Laser alignment of O-methylhydroxylamine at 300 GW/cm²

Treat O-methylhydroxylamine (SMILES CON), with the dihedral C–O–N–(lone pair) near 0°, as a rigid rotor with polarizabilities 5.57, 4.15 and 4.12 Å³ along its principal axes of inertia a, b and c (B3LYP/def2-SVPD), in a linearly polarized, nonresonant laser. With no angular momentum about the polarization, a state is a function of the polarization's direction n = (x, y, z) in that frame. In GHz, with L = −i n×∇ on the unit sphere, rounded rotational constants, a coupling of 0.3163 per Å³·GW/cm² and an isotropic shift dropped,

H = 43.9 L_x² + 9.98 L_y² + 8.99 L_z² − 138x² − 3y².

Ignoring nuclear spin, bound the ground level E, the distance δ to the lowest level that is odd under n → −n, and the alignment ⟨x²⟩. All claims are about this model, not about experiment.

Bounds, including derived ones, are rounded outwards (lower ones down, upper ones up). Percentages come from the printed numbers.

Write X = x², Y = y² and Z = z², so that X + Y + Z = 1. Since ‖(iL_x − w·yz)ψ‖² ≥ 0, L_x² ≥ w(Z − Y) − w²YZ for any real w, and cyclically for the other axes. The choices w = (0.053, 3.14, −3.193) give

43.9 L_x² ≥ 2.3267(Z − Y) − 0.1233151YZ,
9.98 L_y² ≥ 31.3372(X − Z) − 98.398808ZX,
8.99 L_z² ≥ −28.70507(Y − X) − 91.65528851XY,

so H ≥ U ≈ −77.958X − 34.032Y − 29.011Z − 0.123YZ − 98.399ZX − 91.655XY. A quadratic on a triangle is lowest at a corner, or at a stationary point of an edge or of the inside. The corners give −77.958, −34.032 and −29.011, and the stationary points −84.171 at (0.749, 0, 0.251) and −84.171 at (0.74, 0.26, 0). Hence E ≥ −84.18, where the potential alone gives −138.

The table shows what each square is worth, with the other w's optimized again. If the w's add to zero, U is the local energy of the exponential of a quadratic form, as in Barta's method. Slack is the distance to the best upper bound below, −77.21159234, relative to the zero-point energy 60.8.

choice | bound | slack
all three free | −84.18 | 11%
sum zero: (0.053, 3.14, −3.193) | −84.18 | 11%
without 43.9 L_x² | −84.18 | 11%
without 9.98 L_y² | −99.1 | 36%
without 8.99 L_z² | −97.4 | 33%

Here the third free parameter gains almost nothing over Barta's form.

From above, |x|² has ⟨x²⟩ = 5/7 and energy 18.97·4/3 − 138·5/7 − 3/7, so E ≤ −73.70, too high by 5.8% of the zero-point energy. To converge, keep the spherical harmonics of one parity up to degree J (Ritz's upper bound), and among the rest replace the potential by −138. That lowers H and leaves only degree J + 2 coupled, while higher degrees lie above 8.99(J + 4)(J + 5) − 138.

J (even, odd) | E | odd level | δ | time
0, 1 | [−109, −47] | [−86, −64] | [−39, 45] | 10 ms
2, 3 | [−78.4, −75.0] | [−75.75, −75.27] | [−0.8, 3.2] | 10 ms
4, 5 | [−77.219, −77.178] | [−75.6372, −75.6339] | [1.540, 1.586] | 10 ms
6, 7 | [−77.21161, −77.21145] | [−75.6367357, −75.6367277] | [1.57471, 1.57489] | 20 ms
8, 9 | [−77.21159260, −77.21159234] | [−75.636735066, −75.636735053] | [1.57485, 1.57486] | 20 ms

This passes the three squares at J = 2. Without the laser δ would be 18.97, so it is now 0.083 of that. E is concave in the coefficient 138 of −x², with slope −⟨x²⟩. It is at least −76.4951 at 137 and −77.9295 at 139, and at most −77.2115 midway. So (−76.4951 + 77.2115)/1 ≤ ⟨x²⟩ ≤ (−77.2115 + 77.9295)/1, and the a axis of O-methylhydroxylamine has 0.7164 ≤ ⟨x²⟩ ≤ 0.7180. The last Ritz state has means (0.717, 0.141, 0.142) for (X, Y, Z), uncertified.

Gaps and ratios use the printed bounds unless stated. Intermediate decimals and uncertified values are each rounded from full precision.